Which occupied and virtual blocks of T1 and T2 matter: the valence electrons of germylene with its Ge–H3 bond stretched to 1.85 Å

Germylene (GeH₂, SMILES [GeH2]), with its Ge–H3 bond stretched from 1.61 to 1.85 Å. It lies in the xy plane. Bond lengths in Å: Ge–H2 1.61. We keep 6 electrons in 8 localized RHF/def2-SVP orbitals, and freeze the other 28. Filled in the mean field: 1 = σ(Ge–H2), 2 = sp(Ge), 3 = σ(Ge–H3). Empty: 4 = pz(Ge), 5 = σ*(Ge–H3), 6 = σ*(Ge–H2), 7 = outer π(Ge–H2), 8 = outer d(Ge). Outer orbitals lie beyond the valence shells.

H = Σ h_pq E_pq + ½ Σ (pq|rs)(E_pq E_rs − δ_qr E_ps), where E_pq = a_p†a_q + b_p†b_q, and a and b annihilate up and down electrons. Our bounds are for this finite model, defined by these rounded integrals, with h_pq = h_qp, (pq|rs) = (qp|rs) = (rs|pq) and all others zero. Repulsion integrals under 15 were replaced by their mean field. All energies are in millihartree.
h11 = −2141, h22 = −1975, h33 = −1979, h44 = −1759, h55 = −1624, h66 = −1593, h77 = −1336, h88 = −1307, h12 = −139, h13 = −59, h15 = −41, h16 = −48, h17 = −28, h23 = −120, h25 = −107, h26 = −105, h27 = −28, h35 = −85, h36 = −42, h37 = 14, h48 = 70, h56 = −29, h57 = 8, h67 = 7
(11|11) = 548, (11|22) = 277, (11|33) = 263, (11|44) = 298, (11|55) = 276, (11|66) = 460, (11|77) = 362, (11|88) = 340, (22|22) = 436, (22|33) = 265, (22|44) = 355, (22|55) = 311, (22|66) = 315, (22|77) = 342, (22|88) = 362, (33|33) = 498, (33|44) = 278, (33|55) = 428, (33|66) = 267, (33|77) = 321, (33|88) = 294, (44|44) = 362, (44|55) = 298, (44|66) = 308, (44|77) = 309, (44|88) = 346, (55|55) = 412, (55|66) = 285, (55|77) = 324, (55|88) = 309, (66|66) = 432, (66|77) = 346, (66|88) = 335, (77|77) = 363, (77|88) = 336, (88|88) = 371
(14|14) = 16, (16|16) = 114, (17|17) = 48, (18|18) = 32, (23|23) = 15, (24|24) = 69, (25|25) = 43, (26|26) = 41, (27|27) = 37, (28|28) = 42, (35|35) = 116, (37|37) = 36, (38|38) = 16, (45|45) = 17, (46|46) = 19, (48|48) = 56, (56|56) = 15, (57|57) = 25, (67|67) = 24, (68|68) = 17, (78|78) = 16
(11|12) = 26, (11|16) = −94, (11|17) = 35, (11|26) = 60, (11|27) = 18, (11|35) = 38, (11|36) = 21, (11|37) = −39, (11|48) = −45, (11|56) = 17, (11|57) = −39, (22|16) = 54, (22|17) = 26, (22|26) = −16, (22|27) = −44, (22|35) = 61, (22|37) = 23, (22|48) = 62, (22|57) = 28, (22|67) = 21, (33|15) = 20, (33|16) = 27, (33|17) = −30, (33|23) = 27, (33|25) = 53, (33|27) = 18, (33|35) = −89, (33|37) = 19, (33|48) = −28, (33|56) = 22, (33|67) = −32, (44|12) = 15, (44|16) = 40, (44|35) = 47, (44|48) = 15, (55|16) = 34, (55|23) = 16, (55|25) = 31, (55|35) = −56, (55|37) = 18, (66|12) = 15, (66|16) = −66, (66|17) = 26, (66|26) = 35, (66|35) = 42, (66|37) = −17, (66|48) = −15, (66|57) = −17, (77|35) = 25, (88|16) = 20, (88|27) = −22, (88|35) = 38
(12|26) = 20, (14|18) = −18, (14|46) = 15, (15|17) = −15, (16|48) = 15, (17|25) = −20, (18|24) = −21, (23|25) = 23, (24|28) = 41, (24|38) = −15, (24|46) = 16, (24|58) = −15, (24|68) = −20, (25|27) = 19, (25|48) = −15, (25|67) = −21, (26|37) = −20, (26|48) = −23, (26|57) = −22, (27|48) = −23, (28|78) = −16, (37|48) = 18, (37|57) = 15, (48|56) = −15, (48|57) = 20

We want the energy E of the lowest singlet to within 1.5, using only some blocks of the three-index conditions. A block takes each factor from one class of the mean field's orbitals: occupied (o), {1,2,3}; virtual (v), {4,5,6,7,8}. The variational 2-RDM (two-electron reduced density matrix) lower bound, or bootstrap, is a semidefinite program. Its unknowns are the one- and two-body moments (expectation values), and it minimizes ⟨H⟩ under conditions that the true state meets. The moments that it finds, the minimizer, need not be those of any state. They can be taken real, and averaged over spin rotations and the changes of orbitals' signs that leave H unchanged. We start with the sum rules ⟨N⟩ = 6, ⟨E_pq N⟩ = 6⟨E_pq⟩ and ⟨S²⟩ = 0, and with ⟨O†O⟩ ≥ 0 for every O that removes two electrons (the P condition), adds two (Q) or moves one (G). At each step we try further conditions, shortlist them, and from that list keep the cheapest that meets the target, or else the cheapest that gains at least nine tenths as much as the best. A new block can be a matrix of its own, or share one with other blocks, which adds the entries between them. If it joins the last matrix that we kept, we count only the rise in cost.

For orbital 1, say, α1 = a1†a1, β1 = b1†b1, α1′ = 1 − α1, n1 = E11, m1 = 2 − n1, S1 is its spin, and d1 projects on double occupation. A configuration lists the number of electrons in each orbital. The upper bound comes from a trial state, here the lowest singlet eigenvector, at −7576.09. Its main configurations, with their weights rounded down, are 22200000 92.3%, 20220000 2.3%, 22002000 1.9%, 02200200 1.0%, 20210001 0.42%, 21120000 0.23%. Numbers are computed in floating point unless they are called proved. Proved bounds are rounded outwards. Unproved energies and gains can be off by 1 in their last digit, as we round them so that they add up. Working uses the printed numbers, an expectation value given without working uses the unrounded moments, and a 0 may be a small number rounded.

Step 1. P, Q and G give −7590.46, which leaves a gap of 14.37. We show a few of the moments, rounded, in units of 10⁻⁴. We mostly pick ones that differ a lot from the trial state's, or that a test below depends on.
moment | meaning | trial state | minimizer
d6 | σ*(Ge–H2) doubly occupied | 128 | 177
n4 | electrons in pz(Ge) | 677 | 1027
m2m3 | holes in sp(Ge) times holes in σ(Ge–H3) | 83 | 666
m3n4 | holes in σ(Ge–H3) times electrons in pz(Ge) | 98 | 749
m3n5 | holes in σ(Ge–H3) times electrons in σ*(Ge–H3) | 861 | 1113
E61² | a pair from σ(Ge–H2) to σ*(Ge–H2) | −2119 | −2408
E62E73 | electrons from sp(Ge) to σ*(Ge–H2) and from σ(Ge–H3) to outer π(Ge–H2) | 546 | 1383
Against the trial state, the minimizer changes the terms of H that move no electrons by +23.4. Among the others, it saves most on moving two electrons from sp(Ge) and σ(Ge–H3) to σ*(Ge–H2) and outer π(Ge–H2) (−3.3), then a pair from σ(Ge–H2) to σ*(Ge–H2) (−3.3), then a pair from σ(Ge–H3) to σ*(Ge–H3) (−2.6).
With K = n4 + n5 + n6 + n7 + n8 electrons excited, ⟨K(K − 1)⟩/⟨K⟩ would be 1 for double excitations alone. It is 1.09 in the trial state and 2.30 in the minimizer, whose excitations come in larger bunches.

To find the numbered tests, we scan thousands of simple three-index inequalities at the minimizer, and pick a few that it breaks, favouring short ones with a large estimated gain.

Erdahl's T1 condition is ⟨O†O + OO†⟩ ≥ 0 for any sum O of products of three annihilators. The three-body terms cancel.
(1) This tests the amplitude for moving an electron from σ(Ge–H2) to σ(Ge–H3) with the T1 operators u = a3a4a5, v = a1a4a5 and w = a3a6a8, writing (u,v) for ⟨u†v + vu†⟩.
(u,u) = ⟨α3α4α5 + α3′α4′α5′⟩ = ⟨α3′ − α3′α4 − α3′α5 + α4α5⟩ = 372 − 211 − 277 + 109 = −7, which is already impossible
(v,v) = ⟨α1α4α5 + α1′α4′α5′⟩ = ⟨α1′ − α1′α4 − α1′α5 + α4α5⟩ = 259 − 111 − 97 + 109 = 160
(w,w) = ⟨α3α6α8 + α3′α6′α8′⟩ = ⟨α3′ − α3′α6 − α3′α8 + α6α8⟩ = 372 − 64 − 28 + 15 = 295
(u,v) = ⟨−a3†a1 + a3†a1α4 + a3†a1α5⟩ = −28 + 40 + 19 = 31
(u,w) = ⟨a6†a8†a5a4⟩ = −26
(v,w) = 0
For O = 11u − 2v + w, (O,O) = 121(−7) + 4(160) + 295 − 44(31) + 22(−26) − 4(0) = −1848, which is impossible. The trial state gives 2276.

T2 is like T1, but for products of a creator followed by two annihilators.
(2) This tests the amplitude for moving two electrons from sp(Ge) and σ(Ge–H3) to σ*(Ge–H2) and outer π(Ge–H2) with the T2 operators u = b6†b3a6, v = b5†b1a6 and w = b2†a6b7.
(u,u) = ⟨β3α6β6′ + β3′α6′β6⟩ = ⟨α6 − β3′α6 + β3′β6 − α6β6⟩ = 181 − 69 + 64 − 177 = −1, which is already impossible
(v,v) = ⟨β1β5′α6 + β1′β5α6′⟩ = ⟨α6 + β1′β5 − β1′α6 − β5α6⟩ = 181 + 97 − 173 − 72 = 33
(w,w) = ⟨β2′α6β7 + β2α6′β7′⟩ = ⟨1 − β2′ − α6 − β7 + β2′α6 + β2′β7 + α6β7⟩ = 10000 − 480 − 181 − 68 + 105 + 54 + 27 = 9457
(u,v) = ⟨−b1†b6†b5b3⟩ = −1
(u,w) = ⟨b6†b7†b3b2⟩ = 328
(v,w) = ⟨−b5†b7†b2b1⟩ = 295
For O = 20u + 6v − w, (O,O) = 400(−1) + 36(33) + 9457 + 240(−1) − 40(328) − 12(295) = −6655, which is impossible. The trial state gives 6371.

A condition's cost is its number of Lagrange multipliers: one for an equation or inequality, and r(r + 1)/2 for each spin block with r rows, which makes 6304 for P, Q and G. Its least eigenvalue is that of its matrix at the current minimizer, in the moments' units, with a row for each distinct product of operators. Its gain is the rise in the bound when we add it and solve again.
condition | cost | least eigenvalue | gain
T1 on ooo | 37 | 9253 | 0.00
T1 on oov | 1155 | −13 | 0.03
T1 on ovv | 3315 | −26 | 0.38
T1 on vvv | 875 | 9205 | 0.00
T2 on o†oo | 423 | −6.3 | 0.00
T2 on o†ov | 5130 | −38 | 0.38
T2 on o†vv | 3315 | 9178 | 0.00
T2 on v†oo | 1155 | 9193 | 0.00
T2 on v†ov | 14175 | −38 | 1.19
T2 on v†vv | 9150 | −34 | 0.70
We keep T2 on v†ov, and the gap falls to 13.18.

Step 2.
moment | meaning | trial state | minimizer
d5 | σ*(Ge–H3) doubly occupied | 229 | 282
m2m3 | holes in sp(Ge) times holes in σ(Ge–H3) | 83 | 740
m3n4 | holes in σ(Ge–H3) times electrons in pz(Ge) | 98 | 811
m3n5 | holes in σ(Ge–H3) times electrons in σ*(Ge–H3) | 861 | 1122
E61² | a pair from σ(Ge–H2) to σ*(Ge–H2) | −2119 | −2394
⟨K(K − 1)⟩/⟨K⟩ is 2.38, against 1.09 in the trial state.

(3) This tests a diagonal element of T1 on σ(Ge–H3), pz(Ge) and σ*(Ge–H3), with u = a3a4a5.
(u,u) = ⟨α3α4α5 + α3′α4′α5′⟩ = ⟨α3′ − α3′α4 − α3′α5 + α4α5⟩ = 372 − 225 − 280 + 122 = −11, which is impossible. The trial state gives 11.3.

(4) This tests the amplitude for moving an electron from sp(Ge) to σ*(Ge–H3) with the T2 operators u = b5†a3a5, v = b2†a3a5 and w = b3†a3a5.
(u,u) = ⟨α3α5β5′ + α3′α5′β5⟩ = ⟨α5 − α3′α5 + α3′β5 − α5β5⟩ = 294 − 280 + 281 − 282 = 13
(v,v) = ⟨β2′α3α5 + β2α3′α5′⟩ = ⟨α3′ − β2′α3′ + β2′α5 − α3′α5⟩ = 372 − 193 + 153 − 280 = 52
(w,w) = ⟨α3β3′α5 + α3′β3α5′⟩ = ⟨α3′ − α3′β3′ − α3′α5 + β3′α5⟩ = 372 − 295 − 280 + 281 = 78
(u,v) = ⟨b5†b2α3′ − b5†b2α5⟩ = 28 − (−3) = 31
(u,w) = ⟨b5†b3α3′ − b5†b3α5⟩ = −53 − (−22) = −31
(v,w) = ⟨b3†b2α3′ − b3†b2α5⟩ = 33 − 20 = 13
For O = 2u − v + w, (O,O) = 4(13) + 52 + 78 − 4(31) + 4(−31) − 2(13) = −92, which is impossible. The trial state gives 58.

From here on we list a block on its own only if its least eigenvalue is negative, and among the six lowest for single blocks. We try only a few shared matrices: up to five that add a block to the last matrix that we kept and, from step 3, up to two that pair new blocks of the other type, T1 or T2. Where there are more to choose from, we compare their least eigenvalues, and favour low ones. We solve with 14 conditions, and list 8.
condition | cost | least eigenvalue | gain
T1 on ovv | 3315 | −20 | 0.20
T2 on o†ov | 5130 | −17 | 0.12
T2 on v†vv | 9150 | −9.5 | 0.09
T2 on v†ov and o†oo in one matrix | 5148 | −27 | 0.63
T2 on v†ov and o†ov in one matrix | 22005 | −41 | 2.03
T2 on v†ov and o†vv in one matrix | 16815 | −80 | 2.80
T2 on v†ov and v†oo in one matrix | 9030 | −6.2 | 0.23
T2 on v†ov and v†vv in one matrix | 31650 | −43 | 1.51
The last addition has cut the gain of T2 on v†vv from 0.70 to 0.09. We keep T2 on v†ov and o†vv in one matrix, and the gap falls to 10.38.

Step 3.
moment | meaning | trial state | minimizer
d5 | σ*(Ge–H3) doubly occupied | 229 | 283
n4 | electrons in pz(Ge) | 677 | 1076
m3n4 | holes in σ(Ge–H3) times electrons in pz(Ge) | 98 | 640
E61² | a pair from σ(Ge–H2) to σ*(Ge–H2) | −2119 | −2364
E53m3 | an electron from σ(Ge–H3) to σ*(Ge–H3), times holes in σ(Ge–H3) | −37 | −123
⟨K(K − 1)⟩/⟨K⟩ is 1.90, against 1.09 in the trial state.

(5) This tests the amplitude for moving an electron from σ(Ge–H3) to σ*(Ge–H3) with the T2 operators u = b5†a3a5, v = b3†a3a5 and w = b2†a1a5.
(u,u) = ⟨α3α5β5′ + α3′α5′β5⟩ = ⟨α5 − α3′α5 + α3′β5 − α5β5⟩ = 299 − 279 + 277 − 283 = 14
(v,v) = ⟨α3β3′α5 + α3′β3α5′⟩ = ⟨α3′ − α3′β3′ − α3′α5 + β3′α5⟩ = 379 − 293 − 279 + 277 = 84
(w,w) = ⟨α1β2′α5 + α1′β2α5′⟩ = ⟨α1′ − α1′β2′ − α1′α5 + β2′α5⟩ = 262 − 101 − 63 + 104 = 202
(u,v) = ⟨b5†b3α3′ − b5†b3α5⟩ = −62 − (−20) = −42
(u,w) = ⟨−a1†b5†b2a3⟩ = −43
(v,w) = ⟨−a3†b2†b3a1⟩ = 21
For O = 6u + 2v + w, (O,O) = 36(14) + 4(84) + 202 + 24(−42) + 12(−43) + 4(21) = −398, which is impossible. The trial state gives 448.

(6) This tests the amplitude for moving an electron from sp(Ge) to σ(Ge–H3) with the T1 operators u = a3a4a5 and v = a2a4a5.
(u,u) = ⟨α3α4α5 + α3′α4′α5′⟩ = ⟨α3′ − α3′α4 − α3′α5 + α4α5⟩ = 379 − 181 − 279 + 75 = −6, which is already impossible
(v,v) = ⟨α2α4α5 + α2′α4′α5′⟩ = ⟨α2′ − α2′α4 − α2′α5 + α4α5⟩ = 489 − 414 − 109 + 75 = 41
(u,v) = ⟨−a3†a2 + a3†a2α4 + a3†a2α5⟩ = −132 + 82 + 24 = −26
For O = 2u + v, (O,O) = 4(−6) + 41 + 4(−26) = −87, which is impossible. The trial state gives 65.

We solve with 14 conditions, and list 9.
condition | cost | least eigenvalue | gain
T1 on ovv | 3315 | −23 | 0.16
T2 on o†oo | 423 | −25 | 0.05
T2 on o†ov | 5130 | −15 | 0.07
T2 on v†ov, o†vv and o†oo in one matrix | 7443 | −92 | 3.72
T2 on v†ov, o†vv and o†ov in one matrix | 30105 | −43 | 3.08
T2 on v†ov, o†vv and v†oo in one matrix | 12855 | −7.2 | 0.26
T2 on v†ov, o†vv and v†vv in one matrix | 42525 | −47 | 2.28
T1 on oov and ovv in one matrix | 8295 | −42 | 1.19
T1 on ovv and vvv in one matrix | 7490 | −25 | 0.21
We keep T2 on v†ov, o†vv and o†oo in one matrix, and the gap falls to 6.66.

Step 4. The unit is now 10⁻⁵.
moment | meaning | trial state | minimizer
d6 | σ*(Ge–H2) doubly occupied | 1280 | 1594
n4 | electrons in pz(Ge) | 6769 | 10541
S3·S4 | spin correlation of σ(Ge–H3) and pz(Ge) | 10 | −638
E53 | an electron from σ(Ge–H3) to σ*(Ge–H3) | 1511 | 2233
E42E46 | electrons from sp(Ge) to pz(Ge) and from σ*(Ge–H2) to pz(Ge) | −296 | −1745
Against the trial state, the minimizer changes the terms of H that move no electrons by +19.5. Among the others, it saves most on moving an electron from σ(Ge–H3) to σ*(Ge–H3) (−2.3), then an electron from σ(Ge–H2) to σ*(Ge–H2) (−1.8), then a pair from σ(Ge–H2) to σ*(Ge–H2) (−1.7).
⟨K(K − 1)⟩/⟨K⟩ is 1.57, against 1.09 in the trial state.

(7) This tests the amplitude for moving two electrons from sp(Ge) and σ*(Ge–H2) to pz(Ge) with the T2 operators u = b6†a4a6, v = b4†a1a6 and w = b4†a2a6.
(u,u) = ⟨α4α6β6′ + α4′α6′β6⟩ = ⟨β6 + α4α6 − α4β6 − α6β6⟩ = 1746 + 316 − 371 − 1594 = 97
(v,v) = ⟨α1β4′α6 + α1′β4α6′⟩ = ⟨α6 + α1′β4 − α1′α6 − β4α6⟩ = 1746 + 846 − 1549 − 371 = 672
(w,w) = ⟨α2β4′α6 + α2′β4α6′⟩ = ⟨α6 + α2′β4 − α2′α6 − β4α6⟩ = 1746 + 3871 − 634 − 371 = 4612
(u,v) = ⟨−a4†b4†b6a1⟩ = 33
(u,w) = ⟨−a4†b4†b6a2⟩ = 873
(v,w) = ⟨−a2†a1β4 + a2†a1α6⟩ = −937 + 241 = −696
For O = 5u − v − w, (O,O) = 25(97) + 672 + 4612 − 10(33) − 10(873) + 2(−696) = −2743, which is impossible. The trial state gives 3528.

We solve with 12 conditions, and list 5.
condition | cost | least eigenvalue | gain
T2 on v†ov, o†vv, o†oo and o†ov in one matrix | 32940 | −562 | 3.27
T2 on v†ov, o†vv, o†oo and v†oo in one matrix | 14205 | −91 | 0.32
T2 on v†ov, o†vv, o†oo and v†vv in one matrix | 46350 | −339 | 2.18
T1 on oov and ovv in one matrix | 8295 | −335 | 0.50
T1 on oov and vvv in one matrix | 3980 | −71 | 0.04
We keep T2 on v†ov, o†vv, o†oo and o†ov in one matrix, and the gap falls to 3.39.

Step 5. The unit is now 10⁻⁴.
moment | meaning | trial state | minimizer
m3 | holes in σ(Ge–H3) | 486 | 603
n4 | electrons in pz(Ge) | 677 | 867
S3·S4 | spin correlation of σ(Ge–H3) and pz(Ge) | 1 | −41
E53 | an electron from σ(Ge–H3) to σ*(Ge–H3) | 151 | 142
E61² | a pair from σ(Ge–H2) to σ*(Ge–H2) | −2119 | −2196
⟨K(K − 1)⟩/⟨K⟩ is 1.30, against 1.09 in the trial state.

We solve with 10 conditions, and list 4.
condition | cost | least eigenvalue | gain
T2 on v†ov, o†vv, o†oo, o†ov and v†oo in one matrix | 18930 | −10 | 0.49
T2 on v†ov, o†vv, o†oo, o†ov and v†vv in one matrix | 59850 | −16 | 1.77
T1 on oov and vvv in one matrix | 3980 | −2.6 | 0.00
T1 on oov and ovv in one matrix | 8295 | −2.2 | 0.01
We keep T2 on v†ov, o†vv, o†oo, o†ov and v†vv in one matrix, and the gap falls to 1.62.

Step 6.
moment | meaning | trial state | minimizer
n4 | electrons in pz(Ge) | 677 | 770
m3n4 | holes in σ(Ge–H3) times electrons in pz(Ge) | 98 | 171
S3·S4 | spin correlation of σ(Ge–H3) and pz(Ge) | 1 | −20
E53 | an electron from σ(Ge–H3) to σ*(Ge–H3) | 151 | 137
E62E73 | electrons from sp(Ge) to σ*(Ge–H2) and from σ(Ge–H3) to outer π(Ge–H2) | 546 | 651

We solve with 8 conditions, and list 3.
condition | cost | least eigenvalue | gain
T2 on v†ov, o†vv, o†oo, o†ov, v†vv and v†oo in one matrix | 25305 | −6.6 | 1.36
T1 on oov and vvv in one matrix | 3980 | 1.0 | 0.00
T1 on oov and ovv in one matrix | 8295 | 2.2 | 0.00
We keep T2 on v†ov, o†vv, o†oo, o†ov, v†vv and v†oo in one matrix, and the gap falls to 0.26.

T2′ extends T2 by letting each of its two squares add its own single annihilators, on any of the same orbitals, to O.
These six additions cost 156528, and meet the target. For comparison, P, Q and G would leave 7.45 with all of T1 at a cost of 15792, or 0.26 with all of T2′ at a cost of 164856.

For the conditions that we kept, the Lagrange multipliers write H as a constant plus terms with nonnegative expectation values (a sum-of-squares certificate, too long to print). Rounding them and the trial state, checking in exact arithmetic and rounding the result outwards proves −7576.35 ≤ E ≤ −7576.08.
Evaluating the certificate in the trial state shows where the remaining gap is, rounded so as to add up: 0.01 in P, 0.01 in Q and 0.24 in T2 on v†ov, o†vv, o†oo, o†ov, v†vv and v†oo in one matrix. The other condition has under 0.01.